Four estimates tested against bounds for hard-core bosons on a strip of three triangles

The bonds ⟨ij⟩ are 1–2, 1–3, 2–3, 2–4, 3–4, 3–5, 4–5. N bosons, at most one to a site, have H = Σ [V nᵢnⱼ − t(bᵢ†bⱼ + bⱼ†bᵢ)]. On which side of the lowest eigenvalue E₀ do the usual estimates from three moments of a state φ fall?
  (a) N = 3; t = 1; V = 2; φ is built from a configuration of lowest energy
  (b) N = 3; t = 1; V = −4; φ is spread over all configurations
  (c) N = 3; t = 1 on 1–2, 2–4, 4–5 and 2 elsewhere; V = 6 on 1–2, 4–5 and 3 elsewhere; φ is spread over all configurations

Bounds are rounded outwards (lower ones down, upper ones up), while estimates and Ritz values are rounded to the nearest. Percentages come from the rounded numbers as printed.

(a) No off-diagonal element is positive, so by Perron–Frobenius some ground state is nonnegative and has every symmetry. Up to the site permutation (1 5)(2 4), the amplitudes (with their weights) are ψ₁ on 11100 (2), ψ₂ on 11010 (2), ψ₃ on 11001 (2), ψ₄ on 10110 (2), ψ₅ on 10101 (1), ψ₆ on 01110 (1). The weight w counts the configurations that share an amplitude. H is symmetric for the squared norm Σ wψ², and ⟨H⟩ = Σ wψ(Hψ)/Σ wψ². On the amplitudes, H acts as
  (Hψ)₁ = 6ψ₁ − ψ₂ − ψ₃ − ψ₄
  (Hψ)₂ = −ψ₁ + 4ψ₂ − ψ₃ − ψ₄ − ψ₆
  (Hψ)₃ = −ψ₁ − ψ₂ + ψ₃ − ψ₄ − ψ₅
  (Hψ)₄ = −ψ₁ − ψ₂ − ψ₃ + 4ψ₄ − ψ₅ − ψ₆
  (Hψ)₅ = −2ψ₃ − 2ψ₄ + 4ψ₅
  (Hψ)₆ = −2ψ₂ − 2ψ₄ + 6ψ₆

φ = (0, 0, 1, 0, 0, 0) has Hφ = (−1, −1, 1, −1, −2, 0) and H²φ = (−5, −3, 6, −1, −8, 4). Its means of H, H² and H³ are 2/2, 12/2, 46/2, so its energy is η = 1, with variance σ² = 5 and third central moment κ = 7. In the span of φ and Hφ, the Ritz values are η + y ± √(y² + σ²) with y = κ/(2σ²), here 17/10 ± √(49/100 + 5) ≈ −0.643, 4.043, and φ's squared overlap with the lower state is p = [1 + y/√(y² + σ²)]/2 ≈ 0.649.

For any positive ψ, the lowest level is a weighted average of the entry-by-entry ratios Hψ/ψ, as the overlap of ψ with that nonnegative ground state shows. So the least ratio is a lower bound (Barta), while ⟨H⟩ is an upper bound. ψ = (16, 24, 55, 30, 35, 16) gives Hψ = (−13, −21, −50, −26, −30, −12), with ratios of about −0.81, −0.875, −0.91, −0.87, −0.86, −0.75. The least gives E₀ ≥ −10/11 ≥ −0.9091, and ⟨H⟩ = (−416 − 1008 − 5500 − 1560 − 1050 − 192)/(512 + 1152 + 6050 + 1800 + 1225 + 256) = −3242/3665 ≤ −0.8845.

Hence −0.9091 ≤ E₀ ≤ −0.8845, a gap of 0.85% of the trial energy's depth below the best unsymmetrized configuration (at 2). Numerically (uncertified) E₀ ≈ −0.8848, so the lower bound has 99% of the slack.

Set against that enclosure, the estimates from φ (with the Ritz values and p unrounded) are
  Weinstein, η − σ: −1.236, below E₀
  Temple, η − σ²/(β − η) with the upper Ritz value for β: −0.643, above E₀
  Davidson, which multiplies the lower Ritz value's gain on η by 2 − p: −1.219, below E₀
  connected moments, η − σ⁴/κ: −2.571, below E₀
Temple's formula has returned the lower Ritz value, an upper bound: it needs a β that is at most the second level.

(b) Now
  (Hψ)₁ = −12ψ₁ − ψ₂ − ψ₃ − ψ₄
  (Hψ)₂ = −ψ₁ − 8ψ₂ − ψ₃ − ψ₄ − ψ₆
  (Hψ)₃ = −ψ₁ − ψ₂ − 5ψ₃ − ψ₄ − ψ₅
  (Hψ)₄ = −ψ₁ − ψ₂ − ψ₃ − 8ψ₄ − ψ₅ − ψ₆
  (Hψ)₅ = −2ψ₃ − 2ψ₄ − 8ψ₅
  (Hψ)₆ = −2ψ₂ − 2ψ₄ − 12ψ₆

φ = (1, 1, 1, 1, 1, 1) has Hφ = (−15, −12, −9, −13, −12, −16) and H²φ = (214, 149, 97, 168, 140, 242). Its means of H, H² and H³ are −126/10, 1638/10, −21662/10, so η = −63/5, with σ² = 126/25 and κ = 3086/125. The Ritz values are −1279/126 ± √(2380849/396900 + 126/25) ≈ −13.473, −6.828, and p ≈ 0.869.

ψ = (37, 24, 12, 26, 14, 60) gives Hψ = (−506, −327, −161, −355, −188, −820), with ratios of about −13.68, −13.625, −13.42, −13.65, −13.43, −13.67. The least gives E₀ ≥ −506/37 ≥ −13.6757, and ⟨H⟩ = (−37444 − 15696 − 3864 − 18460 − 2632 − 49200)/(2738 + 1152 + 288 + 1352 + 196 + 3600) ≤ −13.6495.

Hence −13.6757 ≤ E₀ ≤ −13.6495, a gap of 1.6% of the trial energy's depth below the best unsymmetrized configuration (at −12). Numerically E₀ ≈ −13.6502, so the lower bound has 97% of the slack.

Set against that enclosure, the estimates from φ (with the Ritz values and p unrounded) are
  Weinstein: −14.845, below E₀
  Temple: −13.473, above E₀
  Davidson: −13.588, above E₀
  connected moments: −13.629, above E₀

(c) Now
  (Hψ)₁ = 12ψ₁ − 2ψ₂ − 2ψ₃ − ψ₄
  (Hψ)₂ = −2ψ₁ + 9ψ₂ − ψ₃ − 2ψ₄ − 2ψ₆
  (Hψ)₃ = −2ψ₁ − ψ₂ + 5ψ₃ − 2ψ₄ − 2ψ₅
  (Hψ)₄ = −ψ₁ − 2ψ₂ − 2ψ₃ + 6ψ₄ − ψ₅ − ψ₆
  (Hψ)₅ = −4ψ₃ − 2ψ₄ + 6ψ₅
  (Hψ)₆ = −4ψ₂ − 2ψ₄ + 9ψ₆

φ = (1, 1, 1, 1, 1, 1) has Hφ = (7, 2, −2, −1, 0, 3) and H²φ = (85, 2, −24, −16, 10, 21). Its means of H, H² and H³ are 15/10, 125/10, 1389/10, so η = 3/2, with σ² = 41/4 and κ = 447/5. The Ritz values are 2403/410 ± √(799236/42025 + 41/4) ≈ 0.451, 11.271, and p ≈ 0.903.

ψ = (19, 28, 59, 48, 58, 24) gives Hψ = (6, 11, 17, 13, 16, 8), with ratios of about 0.32, 0.39, 0.29, 0.27, 0.28, 0.33. The least gives E₀ ≥ 13/48 ≥ 0.2708, and ⟨H⟩ = (228 + 616 + 2006 + 1248 + 928 + 192)/(722 + 1568 + 6962 + 4608 + 3364 + 576) = 2609/8900 ≤ 0.2932.

Hence 0.2708 ≤ E₀ ≤ 0.2932, a gap of 0.39% of the trial energy's depth below the best unsymmetrized configuration (at 6). Numerically E₀ ≈ 0.2930, so the lower bound has over 99% of the slack.

Set against that enclosure, the estimates from φ (with the Ritz values and p unrounded) are
  Weinstein: −1.702, below E₀
  Temple: 0.451, above E₀
  Davidson: 0.349, above E₀
  connected moments: 0.325, above E₀